A wire network of four cells at flux 3/10 per square

· · · 1 · ·
2 2 2 1 1 1
2 2 2 · · 3
· 4 · · · ·

Equal digits mark the unit squares of one cell, and thin wires follow the cells' outlines. With f = 3/10 flux quanta per square, bound the lowest eigenvalue λ of (−i d/ds − a)², where a is the vector potential along a wire and junctions are Kirchhoff. In a superconductor, λ sets the Little–Parks shift of Tc.

Bounds are rounded outwards (lower ones down, upper ones up). Percentages come from the printed bounds.

From the picture's lower left corner, the junctions are at A(3, 3), B(3, 2), C(5, 2), D(6, 2), E(1, 1), F(2, 1). A ring of length P whose flux is δ from an integer costs at least (2πδ/P)². Share out each wire's kinetic energy among rings:

cells enclosed | wires | P | flux | level | share | share×level ≥
1 | AB AD BC CD | 10 | 6/5 | π²/625 | 1/2 | 0.0078
2 | AB AE BF EF | 10 | 9/5 | π²/625 | 1/2 | 0.0078
3 | CD CD′ | 4 | 3/10 | 9π²/400 | 1/2 | 0.1110
4 | EF EF′ | 4 | 3/10 | 9π²/400 | 1/2 | 0.1110
1, 2, 3, 4 | AD AE BC BF CD′ EF′ | 22 | 18/5 | 4π²/3025 | 1/2 | 0.0065

No wire's shares may exceed 1 in all, and each wire collects share×level from every ring through it. The phase θ is for later.

wire | cells beside it | ℓ | θ = 2πf∫x dy | share used | cost per probability
AB | 1, 2 | 1 | −9π/5 | 1 | 0.0078 + 0.0078 = 0.0156
AD | 1 | 6 | −21π/5 | 1 | 0.0078 + 0.0065 = 0.0143
AE | 2 | 6 | 0 | 1 | 0.0078 + 0.0065 = 0.0143
BC | 1 | 2 | 0 | 1 | 0.0078 + 0.0065 = 0.0143
BF | 2 | 2 | −9π/5 | 1 | 0.0078 + 0.0065 = 0.0143
CD | 1, 3 | 1 | 0 | 1 | 0.0078 + 0.1110 = 0.1188
CD′ | 3 | 3 | 3π/5 | 1 | 0.1110 + 0.0065 = 0.1175
EF | 2, 4 | 1 | 0 | 1 | 0.0078 + 0.1110 = 0.1188
EF′ | 4 | 3 | 3π/5 | 1 | 0.1110 + 0.0065 = 0.1175

The cheapest wire bounds the whole, so λ ≥ 0.0143, set by AD, AE, BC and BF. From above, London's trial state has constant modulus. If its phase winds (1, 2, 0, 0) times around the cells, its loop currents 2πj obey Kirchhoff's equations, with lengths as resistances and winding − flux as the source:

10j₁ − j₂ − j₃ = 1 − 6/5
−j₁ + 10j₂ − j₄ = 2 − 9/5
−j₁ + 4j₃ = −3/10
−j₂ + 4j₄ = −3/10

Thus j ≈ (−0.0272, 0.0100, −0.0818, −0.0725), and Σj×(right side) ≈ 0.05373. Times 4π², over the total length 25, this gives λ ≤ 0.08485. The windings (2, 2, 0, 0) give the next-lowest value, 0.1627.

Solving on each wire gives an exact count. The levels below k² number Σ⌊kℓ/π⌋ plus the negative pivots of the Hermitian matrix with diagonal Σ cot kℓ and off-diagonals −Σexp(iθ)/sin kℓ.

Here every kℓ is below π, so only the pivots count.

k | pivots, A to F | count
0.2447 | 4.21, 3.71, 5.77, 2.02, 4.44, 0.0014 | 0
0.2448 | 4.21, 3.71, 5.77, 2.02, 4.44, −0.0077 | 1

The count gives 0.059878 ≤ λ ≤ 0.059928. The rings reach 24% of that upper bound, and London's exceeds it by 42%.

The three methods at this and other fields:

flux f | rings' bound, best shares | λ | London's bound | windings
1/12 | 0.0254 | 0.0517 to 0.0518 | 0.0579 | (0, 1, 0, 0)
1/6 | 0.0115 | 0.0323 to 0.0324 | 0.0358 | (1, 1, 0, 0)
1/4 | 0.0260 | 0.0593 to 0.0594 | 0.0804 | (1, 2, 0, 0)
3/10 | 0.0152 | 0.059878 to 0.059928 | 0.0849 | (1, 2, 0, 0)
1/3 | 0.0235 | 0.0707 to 0.0708 | 0.119 | (1, 2, 0, 0)
5/12 | 0.0356 | 0.0895 to 0.0896 | 0.175 | (2, 3, 0, 0)
1/2 | 0.0466 | 0.0684 to 0.0685 | 0.202 | (2, 3, 0, 1)